Interstitial ordering on the fcc lattice, with V₁, V₂ and W

The infinite fcc lattice consists of the integer points (x, y, z) with x + y + z even, with metric R² = x² + y² + z². Each site has an occupation n = 0 or 1, and H = Σ V nᵢnⱼ + Σ W nᵢnⱼnₖ, counting each pair once, with couplings labelled by symmetry class. The particles model guest atoms in the octahedral holes of an fcc host, ignoring any lower symmetry of the host. W acts on every image of the triangle (0,0,0), (1,1,0), (−1,0,1) (24 per site).

class | R² | example | pairs per site
1 | 2 | (0,0,0) to (1,1,0) | 6
2 | 4 | (0,0,0) to (2,0,0) | 3

Bound the least energy per site E₀ at each filling θ from 0 to 1/2, for (V₁, V₂, W) = (12, 5, −2).

With spatial averages θ = ⟨n⟩, P = ⟨nᵢnⱼ⟩ and T = ⟨nᵢnⱼnₖ⟩, the energy per site is E = 6V₁P₁ + 3V₂P₂ + 24WT. An inequality that holds in every state of a small cluster can be averaged over all the cluster's symmetry images. That makes it a linear constraint on these moments in any configuration, periodic or not. Below, a, b, c, … are the values on a cluster's sites, in order, and brackets give the classes of their pairs. Coexisting domains of two structures attain the chord between their points (θ, E). Kanamori's method proves a chord to be E₀ by writing E minus the chord as a sum of nonnegative terms.

For (12, 5, −2), E = 72P₁ + 15P₂ − 48T. A search of periodic cells suggests these structures, with moments (θ, P₁, P₂, T):
I: the empty lattice; (0, 0, 0, 0); E = 0
II: particles only where 3x + 5y − z ≡ 0 mod 12 (6-site cell); (1/6, 0, 0, 0); E = 0
III: particles only where 3x + 5y − z ≡ 0, 4 mod 12 (6-site cell); (1/3, 1/12, 0, 1/24); E = 4
IV: particles only where x + y − z ≡ 0 mod 4 (2-site cell); (1/2, 1/4, 0, 1/8); E = 12

On the triangle a (0,0,0), b (1,1,0), c (−1,0,1) [ab, ac in class 1; abc in T], ⟨ab(1−c) + ac(1−b)⟩ = 2P₁ − 2T, so L₁ = P₁ − T ≥ 0.
Chord I–II is exact, as E = 48L₁ + 24P₁ + 15P₂ ≥ 0.
On the 8-site cluster a (1,0,−1), b (1,−1,0), c (0,0,0), d (2,0,0), e (1,1,0), f (0,−1,1), g (1,0,1), k (0,1,1), add these lines, whose means follow the arrows:
  −(a + b + c + d + e + g) → −6θ
  ab + ac + ad + ae + bc + bd + bf + bg + ce + cf + cg + ck + de + dg + eg + ek + fg + gk → 18P₁
  ag + be + cd → 3P₂
  −(abf + acf + ack + aek + bck + bdf + bgk + cef + dek + dfg + dgk + efg) → −12T
Over 2⁸ states the least sum is −1, so L₂ = 1 − 6θ + 18P₁ + 3P₂ − 12T ≥ 0.
Chord II–III is exact, as E − (24θ − 4) = 4L₂ + 3P₂ ≥ 0.
On the regular octahedron a (1,0,−1), b (1,−1,0), c (0,0,0), d (2,0,0), e (1,1,0), f (1,0,1) [ab, ac, ad, ae, bc, bd, bf, ce, cf, de, df, ef in class 1; af, be, cd in 2], the integer N = a+b+c+d+e+f has ⟨N⟩ = 6θ and ⟨N²⟩ = 6θ + 24P₁ + 6P₂, so (N−2)(N−3) ≥ 0 gives L₃ = 1 − 4θ + 4P₁ + P₂ ≥ 0.
On a (1,1,−2), b (1,0,−1), c (1,2,−1), d (0,0,0), e (2,0,0), f (−1,1,0), g (3,1,0), k (0,2,0), l (2,2,0), m (1,0,1), o (1,2,1), p (1,1,2), add:
  −4(b + c + d + e + k + l + m + o) → −32θ
  4(bd + be + ck + cl + dm + em + ko + lo) + 3(ab + ac + df + eg + fk + gl + mp + op) → 56P₁
  4(bm + co + de + kl) → 16P₂
  −3(abd + abe + ack + acl + bdf + beg + cfk + cgl + dfm + dmp + egm + emp + fko + glo + kop + lop) → −48T
Over 2¹² states the least sum is −8, so L₄ = 1 − 4θ + 7P₁ + 2P₂ − 6T ≥ 0.
On a (0,0,−2), b (0,−1,−1), c (−1,0,−1), d (1,0,−1), e (0,1,−1), f (0,−2,0), g (−1,−1,0), k (1,−1,0), l (−2,0,0), m (2,0,0), o (−1,1,0), p (1,1,0), r (0,2,0), s (0,−1,1), t (−1,0,1), u (1,0,1), v (0,1,1), w (0,0,2), add:
  −2(a + f + l + m + r + w) − 6(b + c + d + e + g + k + o + p + s + t + u + v) → −84θ
  2(ab + ac + ad + ae + bc + bd + bf + bg + bk + ce + cg + cl + co + de + dk + dm + dp + eo + ep + er + fg + fk + fs + gl + gs + gt + km + ks + ku + lo + lt + mp + mu + or + ot + ov + pr + pu + pv + rv + st + su + sw + tv + tw + uv + uw + vw) → 96P₁
  2(be + bs + cd + ct + du + ev + gk + go + kp + op + sv + tu) → 24P₂
  −(abg + abk + acg + aco + adk + adp + aeo + aep + bcf + bcl + bdf + bdm + bgl + bkm + cel + cer + cfg + cor + dem + der + dfk + dpr + elo + emp + fgt + fku + fst + fsu + gls + gsw + gtw + kms + ksw + kuw + lov + lst + ltv + mpv + msu + muv + ort + otw + ovw + pru + puw + pvw + rtv + ruv) → −48T
Over 2¹⁸ states the least sum is −24, so L₅ = 2 − 7θ + 8P₁ + 2P₂ − 4T ≥ 0.
On a cluster of 16 sites, optimized weights (not listed), checked on all 2¹⁶ states, give L₆ = 8 − 32θ + 55P₁ + 8P₂ − 38T ≥ 0.
Chord III–IV is not proved: E − (48θ − 101/8) = (1/4)L₃ + (19/8)L₄ + (5/2)L₅ + (5/8)L₆ ≥ 0 falls 5/8 short, at moments (23/48, 19/96, 1/8, 23/192) for which no structure was found.

So at chemical potential μ the ground state has θ = 1/6 for 0 < μ < 24. This leaves out the structures next to an unproved chord. A linear program at fixed θ also bounds E₀, starting from the range that the one-site moment leaves each term alone (Fréchet's inequalities). The table gives its bound at the θ of II, III and IV as larger clusters are admitted, and the worst gap there, relative to the 35/9 by which III beats a random arrangement with the same θ, which has E = 71/9.

θ | 1/6 | 1/3 | 1/2 | gap
each term alone (Fréchet) | −8 | −16 | −24 | 926%
plus L on ≤ 3 sites | 0 | 0 | 0 | 309%
plus L on ≤ 6 sites | 0 | 2 | 6 | 154%
plus L on ≤ 8 sites | 0 | 4 | 8 | 103%
plus L on ≤ 12 sites | 0 | 4 | 69/7 | 55%
plus L on ≤ 16 sites | 0 | 4 | 249/22 | 18%
plus L on ≤ 18 sites | 0 | 4 | 387/34 | 16%

The searches whose results were kept took 5 s.